Inner projections for two particles in a three-dimensional trap, with van der Waals repulsion

Two particles in ℝ³ have H = ½(p₁² + p₂² + r₁² + r₂²) + V in oscillator units, with V = 500/r⁶ at distance r. E is the lowest level with relative angular momentum 4 (as for bosons) and an unexcited centre of mass.

Bounds are rounded outwards (lower ones down, upper ones up). Gaps come from the printed numbers.

Write the state as f(r) times the free r⁴ exp(−r²/4). On f, H = 7 + K + V, and means ⟨…⟩ have the weight r¹⁰ exp(−r²/2). Here Krᵏ = k rᵏ − k(k + 9) rᵏ⁻², so Kr = −10/r + r and Kr² = −22 + 2r². Its levels are 0, 2, 4, … ⟨Krᵏ⟩ = 0 and ⟨r⟩ = μ = (256/63)√(2/π) ≈ 3.242198 give ⟨r⁻¹⟩ = (1/10)μ, ⟨r²⟩ = 11, ⟨r³⟩ = 12μ, ⟨r⁴⟩ = 143, ⟨r⁵⟩ = 168μ, ⟨r⁶⟩ = 2145, ⟨r⁷⟩ = 2688μ, ⟨r⁸⟩ = 36465, ⟨r⁹⟩ = 48384μ and ⟨r¹⁰⟩ = 692835.

Schwarz's inequality gives V ≥ |g⟩⟨g|/⟨g²/V⟩ for any g. Choosing g = (K − ε)f makes this weaker repulsion solvable: it lifts as many of K's levels above ε as the quadratic form G = ⟨fg⟩ + ⟨g²/V⟩ has negative directions. Try f = 1, with Kf = 0 and 1/V = r⁶/500:
⟨r⁶f²⟩ = ⟨r⁶⟩ = 2145.
So G = (429/100)ε² − ε, negative from 0 to 0.233. Hence E − 7 ≥ 0.233.

At ε = 0.646, one level must be lifted:
f = 1 − 0.75r + 0.043r²
g = 7.5/r − 1.592 − 0.2655r + 0.058222r²
⟨fg⟩ ≈ ⟨7.5/r − 7.217 + 1.251r + 0.188891r² − 0.055083r³ + 0.002503546r⁴⟩ ≈ −0.436634
⟨g²/V⟩ ≈ ⟨0.1125r⁴ − 0.04776r⁵ − 0.002896072r⁶ + 0.003437364r⁷ − 0.0002297772r⁸ − 0.00006183176r⁹ + 6.779603×10⁻⁶r¹⁰⟩ ≈ 0.436532.
G ≈ −0.000102 < 0, so E − 7 ≥ 0.646. Bazley's projection on 1, 2, 4, 8 and 16 of K's eigenfunctions gives 0.233, 0.457, 0.630, 0.6527 and 0.65365.

Building f from the first n of 1, r, r², …, with Rayleigh–Ritz in the same, encloses E − 7. Gaps are relative to V's shift of this level, about 0.654.
n | lower | upper | gap | time
2 | 0.579 | 0.667 | 13% | 9 ms
3 | 0.646 | 0.667 | 3.2% | 9 ms
4 | 0.6502 | 0.6586 | 1.3% | 10 ms
6 | 0.6522 | 0.6545 | 0.35% | 20 ms
8 | 0.65370 | 0.65400 | 0.046% | 30 ms
12 | 0.653812 | 0.653843 | 0.0047% | 60 ms
16 | 0.6538242 | 0.6538294 | 0.00080% | 0.11 s
24 | 0.65382701 | 0.65382712 | 1.7×10⁻⁵% | 0.24 s
So 7.65382701 ≤ E ≤ 7.65382712.